An electron in a plane with charges 2 and −1 at a separation of 0.15: a lower bound from the local energy, built term by term

An electron moves in the xz plane around two fixed point charges on the z axis: A, of charge 2, at z = −0.075, and B, of charge −1, at z = 0.075. Its distances are a from A and b from B. E is the ground-state energy. In atomic units, without the constant Coulomb energy between A and B,
  H = −∇²/2 + V, with V = 1/b − 2/a.
A large variational calculation gives E ≈ −3.18031 (computed), and the continuum starts at 0. The task is to prove a lower bound without a basis set.

The configurations are |a − b| ≤ 0.15 ≤ a + b. Let c = (a² + b² − 0.0225)/(2ab), the cosine of the angle between the directions to A and B. The lowest state is unique and has no nodes, so it is a function of a and b. With Δ = ∇²,
  |∇a|² = 1, |∇b|² = 1, ∇a·∇b = c, Δa = 1/a, Δb = 1/b.

The local energy of φ = exp(−S) is
  W = Hφ/φ = V + ΔS/2 − |∇S|²/2.
For any state ψ of this form, integration by parts gives ⟨ψ|H − W|ψ⟩ = ∫|∇ψ − ψ∇φ/φ|²/2 ≥ 0, so E ≥ inf W (Barta's inequality). Here S must be finite inside the region. It may have cusps, but no kink across a line, which would add a delta function to W. W is concave in the coefficients of S, so optimizing them is a convex problem with one constraint for each configuration, and only a few constraints are active. Adding a multiple of f to S changes W at the rate Δf/2 − ∇S·∇f. It can raise the best bound by at most its coefficient times the sum of these rates, weighted by the active constraints' Lagrange multipliers. Limits are for ε → 0⁺. Where W diverges, the constraint is that its leading coefficient is not negative, and the rates are those of that coefficient. The rates use the printed coefficients. Multipliers and optimized values are only computed. The multipliers add up to 1, apart from those where W diverges, and negligible ones are left out. “Proved” means that W ≥ the bound, with its denominators cleared, was verified rigorously for all configurations by Bernstein subdivision. Proved bounds are rounded down, and the gaps and their percentages come from the bounds and E as printed.

Start with S = αa + βb, for which
  W = (α − 4)/(2a) + (β + 2)/(2b) − α²/2 − β²/2 − αβc.
With β = −0.8 and α = 4.1, E ≥ −5.5 is proved, which leaves a gap of 2.3 to the computed E.
At the optimum, the active constraints are:
  (1) a = 1/ε, b = 1/ε + 0.15 (far away, on the axis, on the side of A): W → −α²/2 − αβ − β²/2, multiplier 0.74
  (2) a = 0.035, b = 0.115 (between A and B, on the side of A): W = −α²/2 + αβ − β²/2 + 100α/7 + 100β/23 − 7800/161, multiplier 0.26
Constraint (2) lies on a = 0.075 + 0.5ℓ, b = 0.075 − 0.5ℓ for some ℓ, where
  W = −(α − β)²/2 + 20(α − 4)/(3 + 20ℓ) + 20(β + 2)/(3 − 20ℓ).

Each new term comes from a scan of simple ones, with constants sized from the variational wave function. Every candidate in turn is added, with all the coefficients roughly optimized, and one is picked by how much of the gap it closes, with a penalty for a long Δf. The other candidates shown are sampled afterwards, favouring those that gain, but leaving out any that beat it or nearly tie. Pairs of the candidates shown are tried too, though some may be skipped. A pair is kept only if it looks clearly better than those tried that include the term picked and have no tiny coefficient. The search also tries dropping a term that it added earlier, or changing any constant in it. These tries are reported only when they are adopted.

Round 1. About 50 candidates are tried for a term γf, including these:
  f = ln(0.2 + a² + b²), Δf = 169/(4(1 + 5a² + 5b²)²).
  f = (a − b)², Δf = 8 − 2a/b − 2b/a − 4c.
  f = (a − b)⁶, Δf = 6(a − b)⁵/a − 6(a − b)⁵/b + 60(1 − c)(a − b)⁴.
  f = a/(0.5 + b), Δf = 1/(a(0.5 + b)) − a/(b(0.5 + b)²) − 2c/(0.5 + b)² + 2a/(0.5 + b)³.
With all the coefficients optimized again:
  f | rates at (1), (2) | weighted sum | best γ | bound
  ln(0.2 + a² + b²) | 0, 22 | 5.7 | 0.12 | −4.89
  (a − b)² | 0, 4.0 | 1.0 | 1.0 | −4.60
  (a − b)⁶ | 0, 0.0025 | 0.00065 | 180 | −5.33
  a/(0.5 + b) | 0, 17 | 4.4 | 0.47 | −3.79
Keep a/(0.5 + b), so that S = αa + βb + γa/(0.5 + b).
With γ = 0.5, β = −0.8 and α = 3.36, E ≥ −3.81 is proved, which leaves a gap of 0.63.
At the optimum, the active constraints are:
  (1) a = 0.228, b = 0.312 (on the side of A): multiplier 0.9
  (2) a = 0.0365, b = 0.1135 (between A and B, on the side of A): multiplier 0.1

Round 2. About 45 candidates are tried for a term δf, including these:
  f = (a − b)³, Δf = −3a²/b + 21a + 3b²/a − 21b − 12ac + 12bc.
  f = b²/(0.1 + b²), Δf = 4/(0.1 + b²) − 12b²/(0.1 + b²)² + 8b⁴/(0.1 + b²)³.
  f = a/(a + b), Δf = −9(a − b)/(400ab(a + b)³).
  f = b²/(1 + b²), Δf = −4(b² − 1)/(1 + b²)³.
  f = ln(0.65 − a + b), Δf = −1/(a(0.65 − a + b)) + 1/(b(0.65 − a + b)) + 2(c − 1)/(0.65 − a + b)².
With all the coefficients optimized again:
  f | rates at (1), (2) | weighted sum | best δ | bound
  (a − b)³ | −0.054, −0.94 | −0.14 | −1.3 | −3.66
  b²/(0.1 + b²) | −4.1, 21 | −1.6 | −0.052 | −3.72
  a/(a + b) | −1.2, 28 | 1.7 | 0.022 | −3.77
  b²/(1 + b²) | 0.034, 3.0 | 0.33 | 0.49 | −3.70
  ln(0.65 − a + b) | −0.27, −2.7 | −0.51 | −0.98 | −3.33
Keep ln(0.65 − a + b), so that S = αa + βb + γa/(0.5 + b) + δ ln(0.65 − a + b).
With δ = −1, γ = 0.34, β = 0.3 and α = 2.23, E ≥ −3.338 is proved, which leaves a gap of 0.16.
At the optimum, the active constraints are:
  (1) a = 0.264, b = 0.414 (on the axis, on the side of A): multiplier 0.9
  (2) a = 0.09, b = 0.06 (between A and B, on the side of B): multiplier 0.1
  (3) a = ε, b = 0.15 + ε (at A): εW → α/2 + 10γ/13 − 5δ/8 − 2, multiplier 1.7
Constraint (1) lies on a = b − 0.15, where
  W = (4β + 5δ + 8)/(8b) + 10γ/((0.5 + b)(20b − 3)) − γ(20b − 3)/(40b(0.5 + b)²) − γ/(0.5 + b)² + γ(20b − 3)/(20(0.5 + b)³) + 5(4α − 5δ − 16)/(2(20b − 3)) − (α + β + γ/(0.5 + b) − 0.05γ(20b − 3)/(0.5 + b)²)²/2.

Round 3. About 45 candidates are tried for a term ηf, including these:
  f = (a − b)².
  f = ln(0.45 + a − b), Δf = 1/(a(0.45 + a − b)) − 1/(b(0.45 + a − b)) + 2(c − 1)/(0.45 + a − b)².
  f = 1/(a + b), Δf = −1/(a(a + b)²) − 1/(b(a + b)²) + 4(1 + c)/(a + b)³.
  f = ab/(a + b), Δf = a/(b(a + b)) + b/(a(a + b)) + 2c/(a + b) − a(3 + 2c)/(a + b)² − b(3 + 2c)/(a + b)² + 4ab(1 + c)/(a + b)³.
  f = ln(0.3 + a + b), Δf = 1/(a(0.3 + a + b)) + 1/(b(0.3 + a + b)) − 2(1 + c)/(0.3 + a + b)².
  f = 1/(a² + b²), Δf = −8/(a² + b²)² + 8a²/(a² + b²)³ + 8b²/(a² + b²)³ + 16abc/(a² + b²)³.
  f = ab/(0.1 + ab), Δf = (10ab − 1)(9 − 800a² − 800b²)/(40ab(1 + 10ab)³).
With all the coefficients optimized again:
  f | rates at (1), (2), (3) | weighted sum | best η | bound
  (a − b)² | −0.21, 3.1, −0.15 | −0.13 | −0.33 | −3.299
  ln(0.45 + a − b) | 2.3, −39, 1.7 | 1.1 | 0.036 | −3.307
  1/(a + b) | 18, −620, −22 | −83 | −0.0011 | −3.271
  ab/(a + b) | −0.65, −1.6, 0.5 | 0.11 | 0.096 | −3.323
  ln(0.3 + a + b) | −4.6, 31, 1.1 | 0.83 | 0.16 | −3.229
  1/(a² + b²) | 130, −24000, 0 | −2300 | −0.000027 | −3.294
  ab/(0.1 + ab) | −4.5, 2.3, 0.75 | −2.5 | −0.027 | −3.271
Keep ln(0.3 + a + b), so that S = αa + βb + γa/(0.5 + b) + δ ln(0.65 − a + b) + η ln(0.3 + a + b).
With η = 0.16, δ = −1.3, γ = −0.11, β = 0.316 and α = 2.189, E ≥ −3.231 is proved, which leaves a gap of 0.051.
At the optimum, the active constraints are:
  (1) a = 0.36, b = 0.3 (on the side of B): multiplier 0.89
  (2) a = 0.08, b = 0.23 (on the axis, on the side of A): multiplier 0.06
  (3) a = 0.0725, b = 0.0775 (between A and B, on the side of A): multiplier 0.05
  (4) a = ε, b = 0.15 + ε (at A): εW → α/2 + 10γ/13 − 5δ/8 + 10η/9 − 2, multiplier 2.1

Round 4. About 45 candidates are tried for a term ζf, including these:
  f = ln(1 + a + b), Δf = 1/(a(1 + a + b)) + 1/(b(1 + a + b)) − 2(1 + c)/(1 + a + b)².
  f = a/(a + b).
  f = ln(0.01 + (a − b)²), Δf = 2(a − b)/(a(0.01 + (a − b)²)) − 2(a − b)/(b(0.01 + (a − b)²)) + 4(1 − c)/(0.01 + (a − b)²) + 8(a − b)²(c − 1)/(0.01 + (a − b)²)².
  f = (a − b)².
  f = ab/(a + b).
  f = a/(0.1 + b), Δf = 1/(a(0.1 + b)) − a/(b(0.1 + b)²) − 2c/(0.1 + b)² + 2a/(0.1 + b)³.
One more from the sample is left out, because its weighted sum of rates is unreliable.
With all the coefficients optimized again:
  f | rates at (1), (2), (3), (4) | weighted sum | best ζ | bound
  ln(1 + a + b) | −2.04, 0.845, 11.6, 0.435 | −0.27 | −0.044 | −3.222
  a/(a + b) | −0.061, −1.4, −35, 3.3 | 5.0 | 0.0011 | −3.226
  ln(0.01 + (a − b)²) | −1.1, −38, 410, −4.6 | 7.6 | 0.00021 | −3.227
  (a − b)² | 0.078, −1.2, 4.1, −0.15 | −0.11 | −0.28 | −3.211
  ab/(a + b) | −0.60, 1.0, −3.5, 0.5 | 0.40 | 0.015 | −3.226
  a/(0.1 + b) | −2.3, 3.7, 24, 2 | 3.6 | 0.0096 | −3.207
Keep a/(0.1 + b), so that S = αa + βb + γa/(0.5 + b) + δ ln(0.65 − a + b) + η ln(0.3 + a + b) + ζa/(0.1 + b).
With ζ = 0.0096, η = 0.13, δ = −1.244, γ = −0.066, β = 0.304 and α = 2.2195, E ≥ −3.208 is proved, which leaves a gap of 0.028.
At the optimum, the active constraints are:
  (1) a = 0.136, b = 0.286 (on the axis, on the side of A): multiplier 0.6
  (2) a = 1.04, b = 0.97 (on the side of B): multiplier 0.31
  (3) a = 0.083, b = 0.067 (between A and B, on the side of B): multiplier 0.09
  (4) a = ε, b = 0.15 + ε (at A): εW → α/2 + 10γ/13 − 5δ/8 + 2ζ + 10η/9 − 2, multiplier 0.26
  (5) a = 0.15 + ε, b = ε (at B): εW → 0.5β − 0.3γ + δ − 7.5ζ + 10η/9 + 1, multiplier 0.16

Round 5. About 40 candidates are tried for a term κf, including these:
  f = (a − b)⁶.
  f = ln(0.2 − a + b), Δf = −1/(a(0.2 − a + b)) + 1/(b(0.2 − a + b)) + 2(c − 1)/(0.2 − a + b)².
  f = 1/(a + b).
  f = (a − b)².
  f = ln(0.01 + (a − b)²).
  f = ln(a² + b²), Δf = 9/(100(a² + b²)²).
With all the coefficients optimized again:
  f | rates at (1), (2), (3), (4), (5) | weighted sum | best κ | bound
  (a − b)⁶ | −0.00088, 0.0000054, 0.0000039, −0.00023, −0.00023 | −0.00062 | −7.6 | −3.2042
  ln(0.2 − a + b) | −5.5, 0.16, 12, −1.4, 10 | −0.93 | −0.0029 | −3.2056
  1/(a + b) | 55, 1.5, −600, −22, −22 | −30 | −0.000077 | −3.2064
  (a − b)² | −0.58, 0.0051, 3.6, −0.15, −0.15 | −0.085 | −0.16 | −3.1962
  ln(0.01 + (a − b)²) | −18, −0.43, 330, −4.6, −4.6 | 17 | 0.00021 | −3.2052
  ln(a² + b²) | −19, −5.2, 330, 0, 0 | 17 | 0.000072 | −3.2067
Keep (a − b)², so that S = αa + βb + γa/(0.5 + b) + δ ln(0.65 − a + b) + η ln(0.3 + a + b) + ζa/(0.1 + b) + κ(a − b)².
With κ = −0.16, ζ = 0.0052, η = 0.14, δ = −1.458, γ = −0.079, β = 0.588 and α = 1.9194, E ≥ −3.1967 is proved, which leaves a gap of 0.016.

In all, S = 1.9194a + 0.588b − 0.079a/(0.5 + b) − 1.458 ln(0.65 − a + b) + 0.14 ln(0.3 + a + b) + 0.0052a/(0.1 + b) − 0.16(a − b)²
gives E ≥ −3.1967. The gap is 0.71% of the first one, and 0.52% of the binding energy. Optimized, all the terms give −3.1962, and leaving out one that was added earlier would give:
  without a/(0.5 + b): −3.211
  without ln(0.65 − a + b): −3.325
  without ln(0.3 + a + b): −3.295
  without a/(0.1 + b): −3.211